Freezing one spin at a time: a lower bound for tetrathiafulvalene in the Hubbard model

The molecule is C₆H₄S₄, with the SMILES C1=CSC(=C2SC=CS2)S1. Its 10 heavy atoms, numbered in that order, have one π orbital each, and the 11 bonds are 1–2–…–9, 1–10, 4–10 and 5–9. The Hamiltonian is H = −t Σ hᵢⱼ + Σ εᵢnᵢ + U Σ nᵢ↑nᵢ↓, where hᵢⱼ = Σσ (c†ᵢσ cⱼσ + h.c.) hops along a bond. Here t = 1 and U = 6, so energies are in units of t. The site energy εᵢ is −4 on sulfurs 3, 6, 9 and 10, and 0 elsewhere.

We bound E₀, the lowest energy of this finite lattice model with 14 π electrons, from below using only 10×10 matrices.

Bounds are rounded outwards (lower ones down, upper ones up), unless marked “about”. Gaps and percentages come from the printed numbers.

The Hückel levels are −4.7913, −4.6306, −4.1926 (twice), −1, −0.7706, −0.2087, 1.1926 (twice) and 1.4012, so 14 free electrons close a shell below a gap of 1.4013. Minimizing the one-body part and the interaction separately gives about −15.57. From above, the best determinant found, which breaks spin symmetry with |n↑ − n↓| up to 0.89, gives −10.818 and a Lanczos vector of spin 0 over 14,400 determinants gives E₀ ≤ −11.678, a correlation energy of 0.860.

Every multiplet has a state with seven electrons of each spin. Write H = H↑ + H↓, where H↑ has the up spins' one-body terms and half of the interaction. The down electrons don't move in H↑ (a Falicov–Kimball model), so its minimum is found by freezing them on seven atoms, raising those by 3, and filling the lowest seven levels. H↓ has the same minimum. There are 120 patterns, in 24 symmetry classes, and all were bounded in interval arithmetic in <0.01 s. These are the lowest eight and the highest two. A bond is cut if just one of its ends holds a frozen electron.

frozen on | equivalent patterns | bonds cut | moving electrons there | energy ≥
{1, 2, 3, 4, 5, 7, 8} | 4 | 6 | 4.05 | −7.5757
{1, 2, 5, 6, 7, 8, 9} | 2 | 3 | 4.08 | −7.0792
{1, 2, 3, 4, 5, 6, 7} | 8 | 4 | 4.10 | −7.0062
{1, 2, 3, 4, 6, 7, 8} | 8 | 5 | 4.11 | −7.0013
{1, 2, 4, 5, 6, 7, 9} | 4 | 6 | 4.11 | −6.9746
{1, 4, 5, 6, 7, 8, 9} | 4 | 4 | 4.11 | −6.9636
{1, 2, 3, 4, 5, 6, 8} | 8 | 6 | 4.12 | −6.9295
{1, 2, 4, 6, 7, 8, 9} | 2 | 7 | 4.14 | −6.9239
{1, 2, 3, 4, 6, 9, 10} | 2 | 5 | 4.09 | −5.1843
{1, 2, 3, 6, 7, 9, 10} | 4 | 6 | 4.18 | −5.1483

With {1, 2, 3, 4, 5, 7, 8} frozen, the filled levels are −4.434, −4.283, −4.123, −1.445, 2, 2.158 and 2.552, and the next is 4.123. Before rounding, the filled levels add up to the table's first energy, so E₀ ≥ 2×(−7.5757) = −15.1514. That closes 11% of the distance from −15.57 to the upper bound and leaves 404% of the correlation energy.

Nothing yet makes the frozen and the moving electrons share one density, as the two spins do at Sᶻ = 0 in any multiplet. Adding Σ wᵢ(nᵢ↑ − nᵢ↓) to H↑ and subtracting it from H↓ leaves H unchanged, and keeps the halves mirror images. A moving electron now pays wᵢ and a frozen one −wᵢ. The table gives mean densities per spin and atom for the pattern above, each rounded on its own, and tuned values of w, with w₁ = 0.

equivalent atoms | frozen | moving | trial state | w
1, 2, 7, 8 | 1 | 0.51 | 0.53 | 0
3, 6, 9, 10 | 1/4 | 0.98 | 0.95 | 0.69
4, 5 | 1 | 0.53 | 0.55 | 0.09

lowest patterns now | bonds cut | filled levels' sum ≥ | Σw over the pattern | energy ≥
{2, 3, 4, 5, 6, 7, 9} | 4 | −3.6748 | 2.25 | −5.9248
{2, 3, 5, 6, 7, 8, 9} | 3 | −3.7630 | 2.16 | −5.9230
{1, 3, 4, 6, 7, 9, 10} | 7 | −3.0717 | 2.85 | −5.9217
{1, 3, 4, 5, 6, 9, 10} | 4 | −2.9228 | 2.94 | −5.8628
{3, 4, 5, 6, 7, 8, 9} | 2 | −3.6070 | 2.25 | −5.8570
{1, 2, 3, 5, 6, 7, 9} | 5 | −3.6777 | 2.16 | −5.8377

So E₀ ≥ 2×(−5.9248) = −11.8496, and the gap shrinks by 95%, to 20% of the correlation energy. For other electron numbers N the same steps give:

U | N | a lowest pattern at w = 0 | bonds cut | E₀ ≥ | with tuned w | E₀ ≤ (determinant)
6 | 12 | {1, 2, 4, 5, 7, 8} | 8 | −25.933 | −18.533 | −16.331
6 | 16 | {1, 2, 3, 4, 5, 6, 9, 10} | 2 | −1.172 | −1.048 | 0.252